Order of two Bloch levels at k = (0, 0, 3/2) in a rhombohedral lattice with space group R32

A particle in the infinite continuum has H = −∇² + V, with

V = −0.2 C₁ − 0.2 C₂
C₁ = cos(x + z) + cos(y − z) + cos(x − y − z)
C₂ = [sin(2x − y) − sin(x − 2y) − sin(x + y)] cos 3z

The coordinates are the phases bᵢ·r of the conventional cell's reciprocal basis, so ∇² = ∂x² + ∂x∂y + ∂y² + 0.25∂z², with energies in units of ħ²b₁²/2m. Reciprocal vectors G = (h, j, l) have integer entries with j + l − h divisible by 3, and |G|² = h² + hj + j² + 0.25l².

At Bloch vector k = (0, 0, 3/2), sector A is even under (x, y, z) → (−x, −x + y, −z) and (y, x, −z). Sector B is even under (−x + y, −x, z), and odd under (−x, −x + y, −z). Bound their lowest levels, E_A and E_B, and Δ = E_B − E_A.

Bounds are rounded outwards (lower ones down, upper ones up). Percentages, and bounds on Δ for this V, come from the printed numbers.

Term by term V ≥ −(0.2×3 + 0.2×3) = −1.2, and subdividing the cell proves V ≥ v = −0.601.

Sector A has symmetrized waves of kinetic energy 0.5625, 1.0625, 2.5625, …, of which nine are needed.

function | kinetic energy t | mean square
f₁ = cos(3z/2) | 0.5625 | 1/2
f₂ = cos(x − z/2) + cos(y + z/2) + cos(x − y + z/2) | 1.0625 | 3/2
f₃ = cos(x + 5z/2) + cos(y − 5z/2) + cos(x − y − 5z/2) | 2.5625 | 3/2
f₄ = [cos(2x − y) + cos(x − 2y) + cos(x + y)] cos(3z/2) | 3.5625 | 3/4
f₅ = [sin(2x − y) − sin(x − 2y) − sin(x + y)] cos(3z/2) | 3.5625 | 3/4
f₆ = cos(2x + z/2) + cos(2y − z/2) + cos(2x − 2y − z/2) | 4.0625 | 3/2
f₇ = [sin(2x − y) − sin(x − 2y) − sin(x + y)] cos(9z/2) | 8.0625 | 3/4
f₈ = sin(3x − 2y − 5z/2) + sin(3x − y + 5z/2) − sin(2x − 3y − 5z/2) − sin(2x + y + 5z/2) − sin(x − 3y + 5z/2) − sin(x + 2y − 5z/2) | 8.5625 | 3
f₉ = sin(3x − 2y + 7z/2) + sin(3x − y − 7z/2) − sin(2x − 3y + 7z/2) − sin(2x + y − 7z/2) − sin(x − 3y − 7z/2) − sin(x + 2y + 7z/2) | 10.0625 | 3

C₁f₁ = (1/2) f₂ + (1/2) f₃
C₂f₁ = (1/2) f₅ + (1/2) f₇
Vf₁ = −0.1 f₂ − 0.1 f₃ − 0.1 f₅ − 0.1 f₇
C₁f₂ = (3/2) f₁ + f₂ + f₄ + (1/2) f₆
C₂f₂ = (1/4) f₈ + (1/4) f₉
Vf₂ = −0.3 f₁ − 0.2 f₂ − 0.2 f₄ − 0.1 f₆ − 0.05 f₈ − 0.05 f₉

So f₁ has energy θ = 0.5625, and squared couplings (after normalization) w₂ = 0.1²×3 = 0.03, w₃ = 0.1²×3 = 0.03, w₅ = 0.1²×(3/2) = 0.015 and w₇ = 0.1²×(3/2) = 0.015. Orthogonal to f₁ and f₂, H ≥ t + v ≥ 2.5625 − 0.601 = 1.9615. So E = 0.457 is a lower bound if the Schur complement of H − E on f₁ and f₂ is nonnegative. Each other function lowers that by at most the product of its couplings over t + v − E, which leaves 1/2 × [[a, b], [b, c]], with
a = 0.1055 − 0.03/1.5045 − 0.015/2.5045 − 0.015/7.0045 ≥ 0.0774
c = 1.2165 − 0.06/2.5045 − 0.03/3.0045 − 0.015/7.5045 − 0.015/9.0045 ≥ 1.1788
b = −0.3
As a > 0 and ac ≥ b², E_A ≥ 0.457. From above, f₁ + u f₂ has energy (0.5625 − 0.6 u + 2.5875 u²)/(1 + 3 u²), and u = 0.26 gives E_A ≤ 0.484.

Sector B starts at t = 0.5625, 1.0625, 2.5625, …, of which nine are needed.

function | t | mean square
g₁ = sin(3z/2) | 0.5625 | 1/2
g₂ = sin(x − z/2) − sin(y + z/2) − sin(x − y + z/2) | 1.0625 | 3/2
g₃ = sin(x + 5z/2) − sin(y − 5z/2) − sin(x − y − 5z/2) | 2.5625 | 3/2
g₄ = [sin(2x − y) − sin(x − 2y) − sin(x + y)] sin(3z/2) | 3.5625 | 3/4
g₅ = [cos(2x − y) + cos(x − 2y) + cos(x + y)] sin(3z/2) | 3.5625 | 3/4
g₆ = sin(2x + z/2) − sin(2y − z/2) − sin(2x − 2y − z/2) | 4.0625 | 3/2
g₇ = [sin(2x − y) − sin(x − 2y) − sin(x + y)] sin(9z/2) | 8.0625 | 3/4
g₈ = cos(3x − 2y − 5z/2) − cos(3x − y + 5z/2) − cos(2x − 3y − 5z/2) + cos(2x + y + 5z/2) + cos(x − 3y + 5z/2) − cos(x + 2y − 5z/2) | 8.5625 | 3
g₉ = cos(3x − 2y + 7z/2) − cos(3x − y − 7z/2) − cos(2x − 3y + 7z/2) + cos(2x + y − 7z/2) + cos(x − 3y − 7z/2) − cos(x + 2y + 7z/2) | 10.0625 | 3

C₁g₁ = −(1/2) g₂ + (1/2) g₃
C₂g₁ = −(1/2) g₄ + (1/2) g₇
Vg₁ = 0.1 g₂ − 0.1 g₃ + 0.1 g₄ − 0.1 g₇
C₁g₂ = −(3/2) g₁ − g₂ − g₅ + (1/2) g₆
C₂g₂ = (1/4) g₈ + (1/4) g₉
Vg₂ = 0.3 g₁ + 0.2 g₂ + 0.2 g₅ − 0.1 g₆ − 0.05 g₈ − 0.05 g₉

Here θ = 0.5625, and w₂ = 0.1²×3 = 0.03, w₃ = 0.1²×3 = 0.03, w₄ = 0.1²×(3/2) = 0.015 and w₇ = 0.1²×(3/2) = 0.015. Keeping g₁ and g₂, with E = 0.494 below 2.5625 − 0.601:
a = 0.0685 − 0.03/1.4675 − 0.015/2.4675 − 0.015/6.9675 ≥ 0.0398
c = 2.3055 − 0.06/2.4675 − 0.03/2.9675 − 0.015/7.4675 − 0.015/8.9675 ≥ 2.2673
b = 0.3
As a > 0 and ac ≥ b², E_B ≥ 0.494. From above, g₁ + u g₂ has energy (0.5625 + 0.6 u + 3.7875 u²)/(1 + 3 u²), and u = −0.14 gives E_B ≤ 0.523.

So far 0.01 ≤ Δ ≤ 0.066, which already puts A lower. Now let P project on a sector's n functions of least kinetic energy, listed above or not. Ritz's upper bound ignores the rest. Schur's lower bound keeps the couplings to them, but lowers V to −0.601 among them. Aronszajn's lowers W = V + 0.601 ≥ 0 to WP(PWP)⁻¹PW, and also bounds the second level, which Temple's inequality needs.

sector | n | Ritz (upper) | Schur | Aronszajn | Temple | (upper − best lower)/splitting | time
A | 1 | 0.57 | 0.32 | 0.35 | −0.18 | 591% | 4 ms
A | 3 | 0.4715 | 0.4619 | 0.4623 | 0.3984 | 25% | 8 ms
A | 7 | 0.4655 | 0.4635 | 0.4635 | 0.4352 | 5.4% | 8 ms
A | 17 | 0.46376 | 0.46364 | 0.46364 | 0.46159 | 0.32% | 7 ms
A | 38 | 0.46365433 | 0.46365373 | 0.46365374 | 0.46363206 | 0.0016% | 12 ms
B | 1 | 0.57 | 0.32 | 0.35 | −0.18 | 591% | 5 ms
B | 3 | 0.5082 | 0.4992 | 0.4994 | 0.4675 | 24% | 4 ms
B | 7 | 0.5029 | 0.5006 | 0.5007 | 0.4840 | 5.9% | 5 ms
B | 17 | 0.500892 | 0.500847 | 0.500847 | 0.500352 | 0.12% | 7 ms
B | 38 | 0.50085028 | 0.50084968 | 0.50084969 | 0.50083729 | 0.0016% | 12 ms

Hence 0.03719536 ≤ Δ ≤ 0.03719654, and A is lower. Among all the levels at this k (uncertified), E_A is band 1 and E_B is band 2.

First-order perturbation theory gives Δ = 0, missing the splitting. Second order gives 0.5625 − 0.03/0.5 − 0.03/2 − 0.015/3 − 0.015/7.5 ≈ 0.4805 for A, which is provably too high, by about 45% of |Δ|. For B it gives 0.5625 − 0.03/0.5 − 0.03/2 − 0.015/3 − 0.015/7.5 ≈ 0.4805, which is provably too low, by about 55% of |Δ|.

With λV in place of V, second order predicts Δ ≈ 0 at every λ.

λ | certified Δ
−1 | [−0.0372, −0.0371]
0.25 | [0.000738, 0.000739]
0.5 | [0.00563, 0.00564]
1 | [0.0371, 0.0372]
2 | [0.167, 0.168]
4 | [0.476, 0.477]